Magnetization steps of spins 3/2 on a tetrahedron with a bridging site beside each edge

All 10 sites have spin s = 3/2. H = Σ J Sᵢ·Sⱼ over 18 bonds:
J = 1 on 1–2, 1–3, 1–4, 1–5, 1–6, 1–7, 2–3, 2–4, 2–5, 2–8, 2–9, 3–4, 3–6, 3–8, 3–10, 4–7, 4–9, 4–10
Bound the lowest energy E(S) of each total spin. With M the total Sᶻ, which M are provably the ground state's in H − hM?

Bounds on E(S) are rounded outwards (lower ones down, upper ones up), and the largest ε is rounded up. Gaps, steps and percentages come from the printed numbers.

The polarized state has E(15) = 18×2.25 = 40.5. A magnon Σ uᵢS⁻ᵢ lowers this by ε if εuᵢ = Σⱼ J sⱼ(uᵢ − uⱼ). Here Σⱼ J sⱼ is 9 on {1,2,3,4} and 3 on {5…10}, which leads to ε(ε − 3)²(ε − 15/2)(ε² − (27/2)ε + 27)³ = 0. The largest ε is the top root of ε² − (27/2)ε + 27, just under 11.0585 (3-fold). With each spin split into 2s spins 1/2, magnons are bosons whose hard cores and SᶻSᶻ repulsion (J > 0) only raise the energy, so E(15 − k) ≥ 40.5 − 11.0585k, and ε is the saturation field.

For S = 7, split H − (30/7)M into solvable pieces, whose minima add up to a lower bound. S(A) sums the spins on the sites A, and a ⊗ b → c gives the sizes of two spins and of their sum. M′ is a piece's own M:
  (3/7) S₁·S(5,6,7) − (12/7)M′ is least at 3/2 ⊗ 9/2 → 3: (3/7)×(−33/4) − (12/7)×3 = −243/28; likewise S₂·S(5,8,9), S₃·S(6,8,10) and S₄·S(7,9,10)
  (2/7) S(1,2,5)² − (6/7)M′ is least at spin 1/2: (2/7)×(3/4) − (6/7)×(1/2) = −3/14; likewise S(1,3,6)², S(1,4,7)², S(2,3,8)², S(2,4,9)² and S(3,4,10)²
  (3/14) S(1,2,3,4)² is least at spin 0: (3/14)×0 = 0
Bonds in several pieces get their full J: 4/7 + 3/7 = 1 on 1–2, 1–5 (and bonds equivalent by symmetry). The pieces' fields total 12/7 + 3×6/7 = 30/7 on 1, 2, 3, 4; 2×12/7 + 6/7 = 30/7 on 5…10. Subtract the squares' s(s+1) terms, 45/2. The sum is −4×243/28 − 6×3/14 − 45/2 = −117/2, so at M = S, E(S) ≥ −117/2 + (30/7)S.

A moment bound minimizes ⟨H⟩ requiring only ⟨O†O⟩ ≥ 0 for spin polynomials O of a given degree (at degree 3, scalars and vectors on connected sites), and that S² acts as S(S+1) in the moments used. From degree 2 it also uses two facts about a sector's lowest state: ⟨[H, Sᵢ·Sⱼ×Sₖ]⟩ = 0, and ⟨[O, [H, O]]⟩ ≥ 0 for O = Σ c Sᵢ·Sⱼ. At S = 7 the sizes are 5 (<0.1 s), 69 (<0.1 s) and 372 (0.5 s) moments. Certified bounds on E(S), with the pieces retuned for each S:
S | multiplets | magnons ≥ | pieces ≥ | degree 1 ≥ | degree 2 ≥ | degree 3 ≥ | trial ≤
14 | 9 | 29.441 | 28.500 | 10.084 | 29.331 | 29.441 | 29.442
13 | 45 | 18.383 | 17.100 | 1.321 | 19.172 | 19.303 | 19.325
12 | 165 | 7.324 | 6.500 | −6.406 | 10.024 | 10.169 | 10.301
11 | 485 | −3.734 | −2.834 | −13.092 | 1.888 | 2.102 | 2.222
10 | 1197 | −14.793 | −10.938 | −18.735 | −5.236 | −4.933 | −4.699
9 | 2553 | −25.851 | −18.056 | −23.338 | −11.346 | −10.927 | −10.667
8 | 4785 | −36.910 | −24.188 | −26.913 | −16.409 | −15.871 | −15.470
7 | 7965 | −47.968 | −28.500 | −29.500 | −20.312 | −19.746 | −19.331
6 | 11,845 | −59.027 | −31.500 | −31.206 | −23.193 | −22.583 | −21.980
5 | 15,753 | −70.085 | −31.500 | −32.232 | −25.115 | −24.450 | −23.789
4 | 18,657 | −81.144 | −31.500 | −32.819 | −26.116 | −25.449 | −24.622
3 | 19,425 | −92.202 | −31.500 | −33.152 | −26.335 | −25.744 | −24.957
2 | 17,225 | −103.261 | −31.500 | −33.338 | −26.317 | −25.735 | −24.840
1 | 11,925 | −114.319 | −31.500 | −33.438 | −26.261 | −25.668 | −25.007
0 | 4269 | −125.378 | −31.500 | −33.481 | −26.176 | −25.580 | −25.214

Relative to the spectrum's width, about 40.5 + 25.214 = 65.714, the worst gaps to the trial energies are 152% for magnons (at S = 0), 14% for pieces (at S = 6), 29% for degree 1 (at S = 14), 2.3% for degree 2 (at S = 4) and 1.4% for degree 3 (at S = 2).

M = S is lowest wherever its trial energy − hS is below the lower bound − hS′ of every other spin S′. That proves these steps below saturation:
  M = 7 between h = −19.331 + 22.583 = 3.252 and −15.871 + 19.331 = 3.46
  M = 8 between h = −15.47 + 19.746 = 4.276 and −10.927 + 15.47 = 4.543
  M = 9 between h = −10.667 + 15.871 = 5.204 and −4.933 + 10.667 = 5.734
  M = 10 between h = −4.699 + 10.927 = 6.228 and 2.102 + 4.699 = 6.801
  M = 11 between h = 2.222 + 4.933 = 7.155 and 10.169 − 2.222 = 7.947
  M = 12 between h = 10.301 − 2.102 = 8.199 and 19.303 − 10.301 = 9.002
  M = 13 between h = 19.325 − 10.169 = 9.156 and 29.441 − 19.325 = 10.116
  M = 14 between h = 29.442 − 19.303 = 10.139 and 40.5 − 29.442 = 11.058
The widest of these, at 13/15 of the full M, spans 8.7% of the saturation field. The table leaves M = 0, 1, 2, 3, 4, 5 and 6 undecided.